The one-dimensional exponential model of H₃⁺

Two electrons on a continuous line repel by w(r) = exp(−r/2), in atomic units. Fixed nuclei of charges 1, 1 and 1 at x = −2.75, 0.25 and 2.75 attract each with v(x) = −exp(−|x + 2.75|/2) − exp(−|x − 0.25|/2) − exp(−|x − 2.75|/2). E is the lowest singlet, and E′ the lowest triplet. Nuclear repulsion is not included.

Bounds, including those on v, orbital energies and Onsager's cost, are rounded outwards (lower ones down, upper ones up). Gaps come from the printed numbers.

Cutting the line at ±10 with Neumann conditions can only lower E, and v ≥ −0.036 outside. With one or two electrons out there, their repulsion dropped and the rest bounded as below, the energy is at least −1.182 − 0.036 = −1.218 or −2 × 0.036 = −0.072. So a lower bound for |x| < 10 holds on the whole line, up to −1.218.

At the nuclei, v(−2.75) = −1 − exp(−1.5) − exp(−2.75) = −1.287, v(0.25) = −exp(−1.5) − 1 − exp(−1.25) = −1.510 and v(2.75) = −exp(−2.75) − exp(−1.25) − 1 = −1.350. Inside the cuts, orbitals 1 to 4 have energies of at least −1.182, −0.935, −0.714, −0.375. Dropping w gives E ≥ −2 × 1.182 = −2.364.

Onsager: w is positive definite, so the two electrons with countercharges 0.5, 0.7 and 0.5 at −2.75, 0.25 and 2.75 have energy ≥ 0, self-terms included. In place of their repulsion, v becomes −0.5 exp(−|x + 2.75|/2) − 0.3 exp(−|x − 0.25|/2) − 0.5 exp(−|x − 2.75|/2), at a cost of ½(2 + 0.5² + 0.7² + 0.5²)w(0) + 0.35w(2.5) + 0.35w(3) + 0.25w(5.5) ≤ 1.690. The new levels inside the cuts give E ≥ −2 × 0.456 − 1.690 = −2.602, worse than dropping w.

A preliminary trial state gives E ≤ −1.96. Bazley's inequality w ≥ P[P(w + c)⁻¹P]⁻¹P − c holds for any projection P and shift c > 0. If P keeps the orbital products with energy under the cutoff −1.96 + c, all others stay at or above −1.96, and a finite matrix gives the bound. For the orbitals (1,1) alone, ⟨w⟩ ≈ 0.527 would become 1/2.262 − 0.05 ≈ 0.392 at c = 0.05. The cutoff −1.91 keeps (1,1) and (1,2), where 1/(w + 0.05) ≈ [[2.262, −0.248], [−0.248, 2.525]]. From unrounded entries and orbital energies, H becomes [[−1.9668, 0.0439], [0.0439, −1.7662]], which gives −1.976. The best trial state's main configurations in the first eight orbitals have these uncertified weights.
orbitals | energy | in that matrix's lowest state | in the best trial state
(1,1) | −2 × 1.182 = −2.364 | 0.9580 | 0.7008
(1,3) | −1.182 − 0.714 = −1.896 | left out | 0.1403
(2,2) | −2 × 0.935 = −1.870 | left out | 0.1209
(1,2) | −1.182 − 0.935 = −2.117 | 0.0420 | 0.0364
(2,3) | −0.935 − 0.714 = −1.649 | left out | 0.0008
(2,4) | −0.935 − 0.375 = −1.310 | left out | 0.0003
(3,3) | −2 × 0.714 = −1.428 | left out | 0.0002
all others | – | under 0.0005 | 0.0003

Rayleigh–Ritz with walls at ±10 gives upper bounds, and gaps are relative to w's effect, 0.402.
c | cutoff | Neumann states | lower | upper | gap | time
0.05 | −1.91 | 2 | −1.98 | −1.84 | 35% | 20 ms
0.7 | −1.26 | 9 | −1.96262 | −1.96182 | 0.20% | 20 ms
1.5 | −0.46 | 28 | −1.96236 | −1.96201 | 0.087% | 30 ms
3 | 1.04 | 82 | −1.96225 | −1.96213 | 0.030% | 30 ms
10 | 8.04 | 317 | −1.962200 | −1.962188 | 0.0030% | 0.10 s
At the fixed cutoff 1.04, c = 0.15 gives −1.962666, c = 1.5 gives −1.962320, c = 3 gives −1.962244 and c = 3.3 gives only the omitted states' 1.04 − 3.3 = −2.26. Altogether −1.962200 ≤ E ≤ −1.962188.

The same method encloses the other state.
state | bound without w (inside the cuts) | main orbitals and weight | lower | upper | minus E
lowest triplet | −2.117 | (1,2), 93% | −1.9137037 | −1.9137015 | [0.0484843, 0.0484985]

Moving the three nuclei gives:
spacings | nuclear repulsion | that plus E | E′ − E
2, 1.5 | w(1.5) + w(2) + w(3.5) = 1.0140 | [−1.43884, −1.43882] | [0.18263, 0.18266]
2.5, 2 | w(2) + w(2.5) + w(4.5) = 0.7598 | [−1.42177, −1.42176] | [0.09727, 0.09730]
3, 2.5 | w(2.5) + w(3) + w(5.5) = 0.5735628 | [−1.388638, −1.388625] | [0.0484843, 0.0484985]
3.5, 3 | w(3) + w(3.5) + w(6.5) = 0.4357 | [−1.35167, −1.35166] | [0.02282, 0.02286]
4.5, 4 | w(4) + w(4.5) + w(8.5) = 0.2550 | [−1.28190, −1.28189] | [0.00449, 0.00451]
The total rises at each step outwards.